Bound states of a network with eleven attractive vertices and two leads

The wires are AC, DF, EG, FK, HK, JM, KN, MN of length 1; AB, AD, CE, EH, HI, IJ, IL of length 2. Half-infinite leads start at A and K. A continuous ψ has the energy ∫ψ′² + Σαψ(vertex)², with α = −1 at A, B, C, D, E, F, H, J, K, M and N; α = 0 at G, I and L. Count the levels λ = −κ² below the continuum, and bound them.

Bounds on λ and κ are rounded outwards (lower ones down, upper ones up), and for the supersolution κ coth κℓ is rounded down and κ/sinh κℓ up. Percentages and factors come from the printed bounds, and are rounded up.

For given vertex values, named after the vertices, the least energy is approached with ψ linear on the wires and nearly constant on the leads:

A² − B²/2 + C²/2 + D²/2 + E² + F² + G² + H² + 3I²/2 + J²/2 + 2K² + L²/2 + M² + N² − AB − 2AC − AD − CE − 2DF − 2EG − EH − 2FK − HI − 2HK − IJ − IL − 2JM − 2KN − 2MN
= −(1/2)(B + A)² + (G − E)² + (1/2)(L − I)² + (3/2)(A − 2C/3 − D/3)² − (1/6)(C + 2D + 3E)² + (D + E − F)² + (1/2)(E + 2F − H)² − 2(F − H/2 + K/2)² + (H − I/2 − 3K/2)² + (3/4)(I − 2J/3 − K)² + (1/6)(J − 3K − 6M)² − 2(K + 3M/2 + N/2)² − (1/2)(M − N)² + 2N².

With five negative squares, there are exactly five negative levels.

Cutting every wire at its midpoint lowers all levels, and forcing ψ = 0 at a vertex's neighbours raises the lowest. Either way, each attractive vertex is left at the centre of a star, whose κ solves one equation.

vertex | cut star | pinned star
A | κ[1 + tanh(κ/2) + 2 tanh(κ)] = 1, κ ≤ 0.474 | unbound: Σ1/ℓ = 2 ≥ 1
B | κ[tanh(κ)] = 1, κ ≤ 1.2 | κ[coth(2κ)] = 1, κ ≥ 0.957
C, D, J | κ[tanh(κ/2) + tanh(κ)] = 1, κ ≤ 0.888 | unbound: Σ1/ℓ = 3/2 ≥ 1
E, H | κ[tanh(κ/2) + 2 tanh(κ)] = 1, κ ≤ 0.67 | unbound: Σ1/ℓ = 2 ≥ 1
F, M, N | κ[2 tanh(κ/2)] = 1, κ ≤ 1.044 | unbound: Σ1/ℓ = 2 ≥ 1
K | κ[1 + 3 tanh(κ/2)] = 1, κ ≤ 0.553 | unbound: Σ1/ℓ = 3 ≥ 1

So −1.44 ≤ λ₁ ≤ −0.915.

For given vertex values, the least energy plus κ²∫ψ² is a quadratic form. Its matrix Q has the diagonal α + κ×(leads) + Σκ coth κℓ and the off-diagonals −κ/sinh κℓ. At κ = 1, (κ coth κℓ, κ/sinh κℓ) is (1.313, 0.851) for ℓ = 1; (1.037, 0.276) for ℓ = 2. Rounded down and applied to (3, 23, 3, 3, 1, 3, 1, 1, 1, 3, 2, 1, 4, 4), Q gives

A: 3.387×3 − 0.276×(23 + 3) − 0.851×3 = 0.432
B: 0.037×23 − 0.276×3 = 0.023
C: 1.350×3 − 0.851×3 − 0.276×1 = 1.221
D: 1.350×3 − 0.276×3 − 0.851×3 = 0.669
E: 2.387×1 − 0.276×(3 + 1) − 0.851×1 = 0.432
F: 1.626×3 − 0.851×(3 + 2) = 0.623
G: 1.313×1 − 0.851×1 = 0.462
H: 2.387×1 − 0.276×(1 + 1) − 0.851×2 = 0.133
I: 3.111×1 − 0.276×(1 + 3 + 1) = 1.731
J: 1.350×3 − 0.276×1 − 0.851×4 = 0.37
K: 3.939×2 − 0.851×(3 + 1 + 4) = 1.07
L: 1.037×1 − 0.276×1 = 0.761
M: 1.626×4 − 0.851×(3 + 4) = 0.547
N: 1.626×4 − 0.851×(2 + 4) = 1.398

Such a positive vector with no negative row (a supersolution) makes Q positive semidefinite, so λ₁ ≥ −1. In general Q has one negative pivot for each level below −κ². Take the pivots from A to N.

At κ = 0.991 they are 3.36, 0.0063, 0.323, 0.890, 2.03, 0.760, 0.933, 2.31, 3.05, 1.31, 2.57, 1.00, 1.06, 0.642, and at 0.99 the negative one is F's −2.3, so −0.9821 ≤ λ₁ ≤ −0.9801.
At κ = 0.851 they are 2.90, −0.126, 0.944, 1.11, 1.94, 0.749, 0.823, 1.97, 2.68, 1.10, 2.07, 0.870, 0.743, 0.0010, and at 0.85 the negative ones are B's −0.13 and N's −0.0058, so −0.7243 ≤ λ₂ ≤ −0.7225.
At κ = 0.678 they are 2.38, −0.285, 0.636, 0.855, 1.47, 0.288, 0.557, 1.50, 2.23, 0.860, −0.669, 0.710, 0.296, 0.102, and at 0.677 the negative ones are B's −0.29, K's −0.71 and N's −0.027, so −0.4597 ≤ λ₃ ≤ −0.4583.
At κ = 0.492 they are 1.88, −0.446, 0.347, 0.571, 0.778, −0.621, 0.203, 0.459, 1.56, 0.614, 0.746, 0.460, −0.574, 0.191, and at 0.491 the negative ones are B's −0.45, F's −0.63, M's −0.82 and N's −1.4, so −0.24207 ≤ λ₄ ≤ −0.24108.
At κ = 0.0831 they are 1.09, −0.722, −0.119, 1.17, 1.64, −0.608, 1.15, 1.04, 1.28, 0.313, −0.089, 2.43, 0.589, 0.0035, and at 0.083 the negative ones are B's −0.72, C's −0.12, F's −0.61, K's −0.089 and N's −0.00045, so −0.006906 ≤ λ₅ ≤ −0.006889.

Against those upper bounds, κ² of the deepest cut stars overstates the binding energies by at most 47%, 51%, a factor of 2.4, a factor of 4.6 and a factor of 115, and the supersolution, with κ set just above the numerical ground state's, overstates the first by at most 2.1%.

With R the inverse of the zero-energy form's matrix, changing one α by −1/Rᵥᵥ makes that form singular, and a level passes through zero.

vertex | α | Rᵥᵥ | the count becomes
A | −1 | −9/2 | 4 for α ≥ −7/9 ≈ −0.778
B | −1 | −13/2 | 4 for α ≥ −11/13 ≈ −0.846
C | −1 | −7 | 4 for α ≥ −6/7 ≈ −0.857
D | −1 | −5/2 | 4 for α ≥ −3/5
E | −1 | −3 | 4 for α ≥ −2/3
F | −1 | −1/2 | 4 for α ≥ 1
G | 0 | −2 | 4 for α ≥ 1/2
H | −1 | −7 | 4 for α ≥ −6/7 ≈ −0.857
I | 0 | 1 | 6 for α < −1
J | −1 | −3 | 4 for α ≥ −2/3
K | −1 | −3 | 4 for α ≥ −2/3
L | 0 | 3 | 6 for α < −1/3
M | −1 | −3/2 | 4 for α ≥ −1/3
N | −1 | 1/2 | 6 for α < −3